Is there a complete gap above band 1 of a centred rectangular lattice with plane group cm?

An atom in the infinite continuum has H = −∇² + V with

V = 5 cos x sin y − 5 sin 2y.

The coordinates are the phases bᵢ·r of the conventional cell's reciprocal basis, so ∇² = ∂x² + 2∂y², with energies in units of ħ²b₁²/2m. Reciprocal vectors G = (h, j) have integer entries with h + j even, and |G|² = h² + 2j². Bound Δ = min E₂(k) − max E₁(k), over the whole Brillouin zone of the primitive cell.

Bounds are rounded outwards (lower ones down, upper ones up), and squared distances are rounded up. Percentages and bounds on Δ come from the printed numbers, unless marked “before rounding” or “by slope”.

Term by term V ≥ −(5×1 + 5×1) = −10, and subdividing the cell proves V ≥ v = −8.81. Treated as separate oscillators (uncertified), the wells give Δ ≈ 2.8.

well at (in units of π) | per primitive cell | V | curvatures κ | quanta √(2κ) | lowest level
(0, 1.30) | 1 | −8.80 | 4.03, 46.3 | 2.84, 9.62 | −2.57

Symmetry and time reversal leave 1/4 of the zone, a quadrilateral with corners Γ = (0, 0), (1, 0), (1, 1/4) and (0, 3/4), where |k|² ≤ 9/8. Plane waves up to a cutoff give upper bounds. On the rest H(k) ≥ d(G) = (|G| − |k|max)² − 8.81. If every d exceeds −0.6, subtracting Σ V|G⟩⟨G|V/(d + 0.6) over them (Schur) gives a lower matrix, whose levels below −0.6 are lower bounds at every k. Where a coarse search puts the edges, the two matrices give:

G² up to | waves | least d | E₁ at (1, 0) | E₂ at (1, 0)
8 | 9 | (√11 − 1.06)² − 8.81 ≈ −3.7 | ≤ −2.55, no lower bound | ≤ −0.02, no lower bound
19 | 23 | (√24 − 1.06)² − 8.81 ≈ 5.9 | [−3.266, −3.167] | [−1.20, −1.00]
44 | 51 | (√48 − 1.06)² − 8.81 ≈ 25.6 | [−3.2051, −3.2018] | [−1.0726, −1.0709]
88 | 99 | (√96 − 1.06)² − 8.81 ≈ 67.5 | [−3.20360, −3.20358] | [−1.07191, −1.07190]

With 99 waves, the symmetry points and corners show that Δ ≤ −1.07 + 3.21 = 2.14:

k | levels for V = 0 | E₁ | E₂
Γ | 0, 3 (×4) | [−3.29, −3.28] | [−0.72, −0.71]
(1/2, 1/2) | 3/4 (×2) | [−3.25, −3.24] | [−0.95, −0.94]
(1, 0) | 1 (×2) | [−3.21, −3.20] | [−1.08, −1.07]
(1, 1/4) | 9/8 (×3) | [−3.22, −3.21] | [−1.03, −1.02]

In between, use that H(k) − |k|² is affine in k. Cut the domain into six cells and freeze the lowest state of each centre. Its energy is at least E₁ and convex in k, so the corners prove E₁ ≤ −2.92:

corners | top Ritz value there
Γ, (1/2, 1/8), (1/2, 1/2) | −3.09, −3.20, −3.03
Γ, (1/2, 1/2), (0, 3/8) | −3.09, −3.03, −3.22
Γ, (1, 0), (1/2, 1/8) | −3.05, −2.92, −3.22
(0, 3/8), (1/2, 1/2), (0, 3/4) | −3.17, −3.12, −3.09
(1/2, 1/8), (1, 0), (1, 1/4) | −3.11, −3.13, −3.14
(1/2, 1/8), (1, 1/4), (1/2, 1/2) | −3.15, −3.09, −3.13

For E₂, cut the domain afresh, and in each cell add to the lower matrix a large multiple of the projector on the centre's lowest state. That has rank one, so the least eigenvalue μ is still at most E₂. For any point c, μ − |k − c|² is concave in k, so its least value at the corners bounds the whole cell. With rounded entries this gives E₂ ≥ −1.22:

corners | μ there | c | squared distance to c | least difference
Γ, (1/2, 0), (1/2, 1/8) | −0.81, −0.97, −0.97 | (0.41, 0.06) | 0.18, 0.02, 0.02 | −0.99
Γ, (1/2, 1/8), (1/2, 1/2) | −0.82, −0.97, −1.00 | (0.31, 0.31) | 0.29, 0.11, 0.11 | −1.11
Γ, (1/2, 1/2), (0, 3/4) | −0.75, −1.06, −1.05 | (0.11, 0.47) | 0.46, 0.16, 0.17 | −1.22
(1/2, 0), (1, 0), (1/2, 1/8) | −0.97, −1.20, −0.97 | (0.95, 0.01) | 0.21, 0.01, 0.23 | −1.21
(1/2, 1/8), (1, 0), (1, 1/4) | −1.06, −1.11, −1.06 | (0.81, 0.07) | 0.11, 0.05, 0.11 | −1.17
(1/2, 1/8), (1, 1/4), (1/2, 1/2) | −0.98, −1.14, −0.96 | (0.85, 0.3) | 0.19, 0.03, 0.21 | −1.17

Conversely, E₁ ≥ −3.20360 at (1, 0) and E₂ ≤ −1.07190 there too, so Δ ≤ 2.13170. The slack is the distance to that, as a share of its size. Now bisect the worst cell repeatedly, each half keeping its parent's bound if that is better. Here the corner values and distances aren't rounded. For comparison, the last column uses only that √(E + 8.81) has slope at most 1 in k, with at least as many cells.

cells | max E₁ ≤ | min E₂ ≥ | Δ ≥ | slack | time | Δ ≥, by slope
2 + 2 | −2.76 | −1.65 | 1.11 | 48% | 22 ms | −4.77
6 + 6 | −2.92 | −1.22 | 1.70 | 20% | 89 ms | −2.90
24 + 24 | −3.169 | −1.081 | 2.088 | 2.1% | 0.4 s | −0.23
100 + 100 | −3.20319 | −1.07191 | 2.13128 | 0.020% | 2.3 s | 1.09

So 2.13128 ≤ Δ ≤ 2.13170, and the gap is complete. Before rounding, the cutoff's uncertainty in the two levels behind the upper bound makes up 1.1% of this interval. Discarding the cells whose bounds rule them out puts the maximum within 0.21 of (1, 0) and the minimum within 0.0083 of (1, 0), up to symmetry. The oscillator estimate is about 1.3 times the gap.

The same proof at other depths gives:

V scaled by | max E₁ | min E₂ | Δ
0.25 | [0.51, 0.52] | [0.85, 0.86] | [0.33, 0.35]
0.5 | [−0.56, −0.54] | [0.45, 0.46] | [0.99, 1.02]
0.75 | [−1.82, −1.80] | [−0.20, −0.19] | [1.60, 1.63]
1 | [−3.20360, −3.20319] | [−1.07191, −1.07190] | [2.13128, 2.13170]